Binary alloy on the hcp lattice, with V₁, V₁′ and V₂

The infinite hcp lattice consists of the integer points (x, y, z) with x − y ≡ 0 mod 3 for even z and x − y ≡ 1 mod 3 for odd z, with metric R² = x² + xy + y² + 2z². Each site has an occupation n = 0 or 1, and H = Σ V nᵢnⱼ, counting each pair once, with couplings labelled by symmetry class. A solute atom has n = 1, and a host atom n = 0.

class | R² | example | pairs per site
1 | 3 | (0,0,0) to (1,1,0), Δz = 0 | 3
1′ | 3 | (0,0,0) to (1,0,1), Δz = ±1 | 3
2 | 6 | (0,0,0) to (0,2,1) | 3

Bound the least energy per site E₀ at each concentration θ from 0 to 1/2, for (V₁, V₁′, V₂) = (10, 4, 3), (5, 2, −3), (5, 5, 1), (12, −5, 4) and (12, 4, 7).

With spatial averages θ = ⟨n⟩ and P = ⟨nᵢnⱼ⟩, the energy per site is E = 3V₁P₁ + 3V₁′P₁′ + 3V₂P₂. An inequality that holds in every state of a small cluster can be averaged over all the cluster's symmetry images. That makes it a linear constraint on these moments in any configuration, periodic or not. Below, a, b, c, … are the values on a cluster's sites, in order, and brackets give the classes of their pairs. Coexisting domains of two structures attain the chord between their points (θ, E). Kanamori's method proves a chord to be E₀ by writing E minus the chord as a sum of nonnegative terms.

For (10, 4, 3), E = 30P₁ + 12P₁′ + 9P₂. A search of periodic cells suggests these structures, with moments (θ, P₁, P₁′, P₂):
I: the pure host; (0, 0, 0, 0); E = 0
II: solute atoms only where 2x + 3z ≡ 0 mod 6 (6-site cell, space group P-62m); (1/6, 0, 0, 0); E = 0
III: solute atoms only at (0,0,0), (2,1,1), with periods (0,0,2), (2,2,0), (−2,4,0) (8-site cell, space group Cmcm); (1/4, 0, 1/12, 0); E = 1
IV: solute atoms only where x + y ≡ 0 mod 3 (6-site cell, space group Cmcm); (1/3, 0, 1/9, 1/9); E = 7/3
V: solute atoms only where x + y + z ≡ 0 mod 2 (4-site cell, space group Pmmn); (1/2, 1/6, 1/3, 0); E = 9

Chord I–II is exact, as E = 30P₁ + 12P₁′ + 9P₂ ≥ 0.
On the regular octahedron a (0,0,0), b (1,1,0), c (−1,2,0), d (1,0,1), e (−1,1,1), f (0,2,1) [ab, ac, bc, de, df, ef in class 1; ad, ae, bd, bf, ce, cf in 1′; af, be, cd in 2], the integer N = a+b+c+d+e+f has ⟨N⟩ = 6θ and ⟨N²⟩ = 6θ + 12P₁ + 12P₁′ + 6P₂, so (N−1)(N−2) ≥ 0 gives L₁ = 1 − 6θ + 6P₁ + 6P₁′ + 3P₂ ≥ 0.
Chord II–III is exact, as E − (12θ − 2) = 2L₁ + 18P₁ + 3P₂ ≥ 0.
On the regular tetrahedron a (2,−1,0), b (0,0,0), c (1,1,0), d (1,0,1) [ab, ac, bc in 1; ad, bd, cd in 1′], N = a+b+c−d has ⟨N⟩ = 2θ and ⟨N²⟩ = 4θ + 6P₁ − 6P₁′, so N(N−1) ≥ 0 gives L₂ = θ + 3P₁ − 3P₁′ ≥ 0.
Chord III–IV is exact, as E − (16θ − 3) = 3L₁ + 2L₂ + 6P₁ ≥ 0.
On (0,0,0), (1,1,0), (−1,2,0) [all pairs in class 1], (a+b+c−1)(a+b+c−2) ≥ 0 gives L₃ = 1 − 3θ + 3P₁ ≥ 0.
On the sites of L₁, N = a+b+c+d+e+f has ⟨N⟩ = 6θ and ⟨N²⟩ = 6θ + 12P₁ + 12P₁′ + 6P₂, so (N−2)(N−3) ≥ 0 gives L₄ = 1 − 4θ + 2P₁ + 2P₁′ + P₂ ≥ 0.
Chord IV–V is exact, as E − (40θ − 11) = 2L₂ + 2L₃ + 9L₄ ≥ 0.

The formation energies E − 51θ are −17/2 (II), −47/4 (III), −44/3 (IV) and −33/2 (V). A linear program at fixed θ also bounds E₀, starting from the range that the one-site moment leaves each term alone (Fréchet's inequalities). The table gives its bound at the θ of II, III, IV and V as larger clusters are admitted, and the worst gap there, relative to the 15/4 by which V beats a random arrangement with the same θ, which has E = 51/4.

θ | 1/6 | 1/4 | 1/3 | 1/2 | gap
each term alone (Fréchet) | 0 | 0 | 0 | 0 | 240%
plus L on ≤ 3 sites | 0 | 0 | 0 | 5 | 107%
plus L on ≤ 4 sites | 0 | 0 | 0 | 5 | 107%
plus L on ≤ 6 sites | 0 | 1 | 7/3 | 9 | 0

For (5, 2, −3), E = 15P₁ + 6P₁′ − 9P₂. The candidates are:
I: θ = 0, E = 0
VI: solute atoms only at (0,0,0), (0,2,1), with periods (0,0,2), (2,2,0), (−2,4,0) (8-site cell, D0₁₉ order); (1/4, 0, 0, 1/4); E = −9/4
VII: solute atoms only where x + y ≡ 0 mod 2 (4-site cell, B19 order); (1/2, 1/6, 1/6, 1/2); E = −1

On (0,0,0), (0,2,1) [in class 2], L₅ = ⟨b(1−a)⟩ = θ − P₂ ≥ 0.
Chord I–VI is exact, as E + 9θ = 9L₅ + 15P₁ + 6P₁′ ≥ 0.
On (0,0,0), (1,1,0), (0,2,1) [ab in 1; bc in 1′; ac in 2], (a+b−c)(a+b−c−1) ≥ 0 gives L₆ = θ + P₁ − P₁′ − P₂ ≥ 0.
On the sites of L₂, N = a+b+c+d has ⟨N⟩ = 4θ and ⟨N²⟩ = 4θ + 6P₁ + 6P₁′, so (N−1)(N−2) ≥ 0 gives L₇ = 1 − 4θ + 3P₁ + 3P₁′ ≥ 0.
Chord VI–VII is exact, as E − (5θ − 7/2) = (9/2)L₅ + (9/2)L₆ + (7/2)L₇ ≥ 0.
The formation energies E − 12θ are −21/4 (VI) and −7 (VII). At θ = 1/2 the linear program's bound, with Fréchet's inequalities always kept, drops from −1 to −3/2 without L₇. No other single L matters there.

For (5, 5, 1), E = 15P₁ + 15P₁′ + 3P₂. The candidates are:
I: θ = 0, E = 0
II: θ = 1/6, E = 0
VIII: solute atoms only where y + 2z ≡ 0 mod 4 (8-site cell, space group Pmmn); (1/4, 0, 0, 1/6); E = 1/2
IV: θ = 1/3, E = 2
IX: solute atoms only where y + 2z ≡ 0, 1 mod 4 (8-site cell, space group Pnma); (1/2, 1/6, 1/6, 1/3); E = 6

Chord I–II is exact, as E = 15P₁ + 15P₁′ + 3P₂ ≥ 0.
Chord II–VIII is exact, as E − (6θ − 1) = L₁ + 9P₁ + 9P₁′ ≥ 0.
Chord VIII–IV is exact, as E − (18θ − 4) = L₁ + 3L₇ ≥ 0.
Chord IV–IX is exact, as E − (24θ − 6) = 3L₄ + 3L₇ ≥ 0.
The formation energies E − 33θ are −11/2 (II), −31/4 (VIII), −9 (IV) and −21/2 (IX). At θ = 1/2 the linear program's bound drops from 6 to 5 without L₄ and 21/4 without L₇. No other single L matters there.

For (12, −5, 4), E = 36P₁ − 15P₁′ + 12P₂. The candidates are:
I: θ = 0, E = 0
III: θ = 1/4, E = −5/4
V: θ = 1/2, E = 1

Chord I–III is exact, as E + 5θ = 5L₂ + 21P₁ + 12P₂ ≥ 0.
On a (2,−1,0), b (0,0,0), c (3,0,0), d (1,1,0), e (−1,2,0), f (2,2,0), g (0,3,0), k (1,0,1), l (2,1,1), m (0,2,1), add these lines, whose means follow the arrows:
  −(a + b + c + e + f + g + k + l + m) − 2d → −11θ
  ab + ac + ad + bd + be + cd + cf + de + df + dg + eg + fg + kl + km + lm → 15P₁
  al + bm + ck + ek + fm + gl → 6P₂
Over 2¹⁰ states the least sum is −3, so L₈ = 3 − 11θ + 15P₁ + 6P₂ ≥ 0.
On a (2,−1,0), b (0,0,0), c (3,0,0), d (1,1,0), e (−1,2,0), f (2,2,0), g (0,3,0), k (1,0,1), l (−1,1,1), m (2,1,1), o (0,2,1), add:
  −(a + b + c + e + f + g + k + l + m + o) − 2d → −12θ
  ab + ac + ad + bd + be + cd + cf + de + df + dg + eg + fg + kl + km + ko + lo + mo → 17P₁
  bl + el → 2P₁′
  am + bo + ck + dl + ek + fo + gm → 7P₂
Over 2¹¹ states the least sum is −3, so L₉ = 3 − 12θ + 17P₁ + 2P₁′ + 7P₂ ≥ 0.
On a (2,−1,0), b (0,0,0), c (−2,1,0), d (1,1,0), e (−1,2,0), f (0,3,0), g (0,−1,1), k (1,0,1), l (−1,1,1), m (2,1,1), o (0,2,1), p (−2,3,1), add:
  ab + ad + bc + bd + be + ce + de + df + ef + gk + gl + kl + km + ko + lo + lp + mo + op → 18P₁
  −(ak + bg + bk + bl + cl + dk + dm + do + el + eo + ep + fo) → −12P₁′
  bo + dl + ek → 3P₂
Over 2¹² states the least sum is −1, so L₁₀ = 1 + 18P₁ − 12P₁′ + 3P₂ ≥ 0.
Chord III–V is not proved: E − (9θ − 587/160) = (9/20)L₈ + (27/80)L₉ + (209/160)L₁₀ + (483/160)P₂ ≥ 0 falls 27/160 short, at moments (5/16, 7/240, 61/480, 0) for which no structure was found.
The formation energies E − 33θ are −19/2 (III) and −31/2 (V).

For (12, 4, 7), E = 36P₁ + 12P₁′ + 21P₂. The candidates are:
I: θ = 0, E = 0
II: θ = 1/6, E = 0
III: θ = 1/4, E = 1
X: solute atoms only where x + y + 3z ≡ 0, 2 mod 6 (12-site cell, space group Pmmn); (1/3, 1/18, 1/9, 0); E = 10/3
V: θ = 1/2, E = 10

Chord I–II is exact, as E = 36P₁ + 12P₁′ + 21P₂ ≥ 0.
Chord II–III is exact, as E − (12θ − 2) = 2L₁ + 24P₁ + 15P₂ ≥ 0.
On a (2,−1,0), b (0,0,0), c (3,0,0), d (1,1,0), e (−1,2,0), f (2,2,0), g (0,3,0), k (3,−1,1), l (1,0,1), m (−1,1,1), o (2,1,1), p (0,2,1), r (1,3,1), add:
  −2(k + m + r) − 3(a + b + c + e + f + g) − 6d − 8(l + o + p) → −54θ
  6(lo + lp + op) + 4(kl + ko + lm + mp + or + pr) + 2(ab + ac + ad + bd + be + cd + cf + de + df + dg + eg + fg) → 66P₁
  2(ak + bm + ck + dl + do + dp + em + fr + gr) + al + bl + co + ep + fo + gp → 24P₁′
  4(ao + bp + cl + el + fp + go) + 2(dk + dm + dr) → 30P₂
  ap + bo + cp + eo + fl + gl − (am + bk + cr + er + fk + gm) → 0, in a further class 4, with R² = 9
Over 2¹³ states the least sum is −12, so L₁₁ = 2 − 9θ + 11P₁ + 4P₁′ + 5P₂ ≥ 0.
On the sites of L₁₁, add:
  −(a + b + c + e + f + g + k + l + m + o + p + r) − 2d → −14θ
  ab + ac + ad + bd + be + cd + cf + de + df + dg + eg + fg + kl + ko + lm + lo + lp + mp + op + or + pr → 21P₁
  ak + bm + ck + em + fr + gr → 6P₁′
  ao + bp + cl + dk + dm + dr + el + fp + go → 9P₂
Over 2¹³ states the least sum is −3, so L₁₂ = 3 − 14θ + 21P₁ + 6P₁′ + 9P₂ ≥ 0.
Chord III–X is not proved: E − (28θ − 87/14) = (1/14)L₈ + (33/14)L₁₁ + (3/7)L₁₂ + (69/14)P₂ ≥ 0 falls 3/14 short, at moments (9/28, 1/28, 1/8, 0) for which no structure was found.
On the sites of L₁₁, add:
  −3(a + b + c + e + f + g) − 6d − 8(l + o + p) → −48θ
  6(lo + lp + op) + 2(ab + ac + ad + bd + be + cd + cf + de + df + dg + eg + fg + kl + ko + lm + mp + or + pr) → 54P₁
  2(dl + do + dp) + al + bl + co + ep + fo + gp → 12P₁′
  4(ao + bp + cl + el + fp + go) → 24P₂
  ap + bo + cp + eo + fl + gl − (am + bk + cr + er + fk + gm) → 0, in class 4
Over 2¹³ states the least sum is −12, so L₁₃ = 2 − 8θ + 9P₁ + 2P₁′ + 4P₂ ≥ 0.
Chord X–V is not proved: E − (40θ − 174/17) = (78/17)L₄ + (16/17)L₈ + (24/17)L₁₃ + (87/17)P₂ ≥ 0 falls 4/17 short, at moments (6/17, 1/17, 5/34, 0) for which no structure was found.
The formation energies E − 69θ are −23/2 (II), −65/4 (III), −59/3 (X) and −49/2 (V). At θ = 1/2 the linear program's bound drops from 10 to 60/7 without L₄. No other single L matters there.

The searches whose results were kept took 1 s.